Testing eight moments of three qubits

X, Y, Z are Pauli matrices. Does any state have these means?
  (a) ⟨X₁⟩ = −0.3, ⟨X₂⟩ = 0.5, ⟨Z₂⟩ = 0.8, ⟨Z₃⟩ = −0.1, ⟨X₁X₂⟩ = −0.1, ⟨X₂Z₃⟩ = 0.4, ⟨Z₂Z₃⟩ = 0.1, ⟨X₁X₂Z₃⟩ = −0.1
  (b) ⟨X₁⟩ = −0.1, ⟨X₂⟩ = 0.6, ⟨Z₂⟩ = −0.2, ⟨Z₃⟩ = −0.2, ⟨X₁X₂⟩ = 0.5, ⟨X₂Z₃⟩ = −0.5, ⟨Z₂Z₃⟩ = 0.4, ⟨X₁X₂Z₃⟩ = −0.4
  (c) ⟨X₁⟩ = −0.5, ⟨X₂⟩ = 0.1, ⟨Z₂⟩ = −0.7, ⟨Z₃⟩ = −0.1, ⟨X₁X₂⟩ = −0.1, ⟨X₂Z₃⟩ = −0.5, ⟨Z₂Z₃⟩ = 0, ⟨X₁X₂Z₃⟩ = 0.5
  (d) ⟨X₁⟩ = 0.3, ⟨X₂⟩ = 0.3, ⟨Z₂⟩ = 0, ⟨Z₃⟩ = 0.1, ⟨X₁X₂⟩ = 0.1, ⟨X₂Z₃⟩ = 0.3, ⟨Z₂Z₃⟩ = 0.9, ⟨X₁X₂Z₃⟩ = 0.1

(a) For A = x₁ + x₂·Z₂ + x₃·iY₂ + x₄·iX₁Y₂ + x₅·Z₂Z₃ with real x, every state has ⟨A†A⟩ = xᵀMx ≥ 0. Here Mᵢⱼ is the real part of ⟨Oᵢ†Oⱼ⟩, for the operators O in A:
  M₁₁ = 1; M₁₂ = ⟨Z₂⟩; M₁₃ = 0; M₁₄ = 0; M₁₅ = ⟨Z₂Z₃⟩
  M₂₂ = 1; M₂₃ = ⟨X₂⟩; M₂₄ = ⟨X₁X₂⟩; M₂₅ = ⟨Z₃⟩
  M₃₃ = 1; M₃₄ = ⟨X₁⟩; M₃₅ = ⟨X₂Z₃⟩
  M₄₄ = 1; M₄₅ = ⟨X₁X₂Z₃⟩
  M₅₅ = 1
With the given numbers, M = [[1, 0.8, 0, 0, 0.1], [0.8, 1, 0.5, −0.1, −0.1], [0, 0.5, 1, −0.3, 0.4], [0, −0.1, −0.3, 1, −0.1], [0.1, −0.1, 0.4, −0.1, 1]]. No principal 2 × 2 minor is negative. Completing squares,
  10xᵀMx = (1/10)(10x₁ + 8x₂ + x₅)² + (1/10)(5x₂ + 10x₃ − 3x₄ + 4x₅)² + (1/110)(11x₂ + 5x₄ − 38x₅)² + (1/6710)(244x₄ + 53x₅)² − (320/61)x₅².

The squared forms are independent, so a negative coefficient makes xᵀMx negative for some x, and no state has these means. For example, A = 2 − 3Z₂ + 2iY₂ − Z₂Z₃ demands 18 − 12⟨Z₂⟩ − 4⟨Z₂Z₃⟩ − 12⟨X₂⟩ + 6⟨Z₃⟩ − 4⟨X₂Z₃⟩ ≥ 0, but 18 − 12·0.8 − 4·0.1 − 12·0.5 + 6·(−0.1) − 4·0.4 = −0.2.

(b) With the given numbers, M = [[1, −0.2, 0, 0, 0.4], [−0.2, 1, 0.6, 0.5, −0.2], [0, 0.6, 1, −0.1, −0.5], [0, 0.5, −0.1, 1, −0.4], [0.4, −0.2, −0.5, −0.4, 1]]. Completing squares,
  10xᵀMx = (2/5)(5x₁ − x₂ + 2x₅)² + (1/10)(6x₂ + 10x₃ − x₄ − 5x₅)² + (1/150)(30x₂ + 28x₄ + 9x₅)² + (1/13400)(−309x₄ + 268x₅)² − (3943/1608)x₄².

No state has these means: A = 1 + 2Z₂ − 2iY₂ − 2iX₁Y₂ − 2Z₂Z₃ demands 17 + 4⟨Z₂⟩ − 4⟨Z₂Z₃⟩ − 8⟨X₂⟩ − 8⟨X₁X₂⟩ − 8⟨Z₃⟩ + 8⟨X₁⟩ + 8⟨X₂Z₃⟩ + 8⟨X₁X₂Z₃⟩ ≥ 0, but 17 + 4·(−0.2) − 4·0.4 − 8·0.6 − 8·0.5 − 8·(−0.2) + 8·(−0.1) + 8·(−0.5) + 8·(−0.4) = −0.6.

(c) With the given numbers, M = [[1, −0.7, 0, 0, 0], [−0.7, 1, 0.1, −0.1, −0.1], [0, 0.1, 1, −0.5, −0.5], [0, −0.1, −0.5, 1, 0.5], [0, −0.1, −0.5, 0.5, 1]]. Completing squares,
  10xᵀMx = (1/10)(10x₁ − 7x₂)² + (1/10)(x₂ + 10x₃ − 5x₄ − 5x₅)² + (1/20)(10x₂ − x₄ − x₅)² + (1/2980)(149x₄ + 49x₅)² + (990/149)x₅².

No square has a negative coefficient, which proves nothing by itself. But the means are those of |↑↑↓⟩ + 2|↑↓↑⟩ + 3|↑↓↓⟩ + |↓↑↑⟩ − |↓↑↓⟩ − 2|↓↓↑⟩ (with Z = 1 on ↑), of squared norm 20.

(d) With the given numbers, M = [[1, 0, 0, 0, 0.9], [0, 1, 0.3, 0.1, 0.1], [0, 0.3, 1, 0.3, 0.3], [0, 0.1, 0.3, 1, 0.1], [0.9, 0.1, 0.3, 0.1, 1]]. Completing squares,
  10xᵀMx = (1/10)(10x₁ + 9x₅)² + (1/10)(10x₂ + 3x₃ + x₄ + x₅)² + (9/20)(3x₃ + x₄ + 2x₅)² + (27/140)(x₃ + 7x₄)² + (34/7)x₃².

The means pass, and are those of |↑↑↑⟩ + 3|↑↓↓⟩ + 3|↓↑↑⟩ + |↓↓↑⟩, of squared norm 20.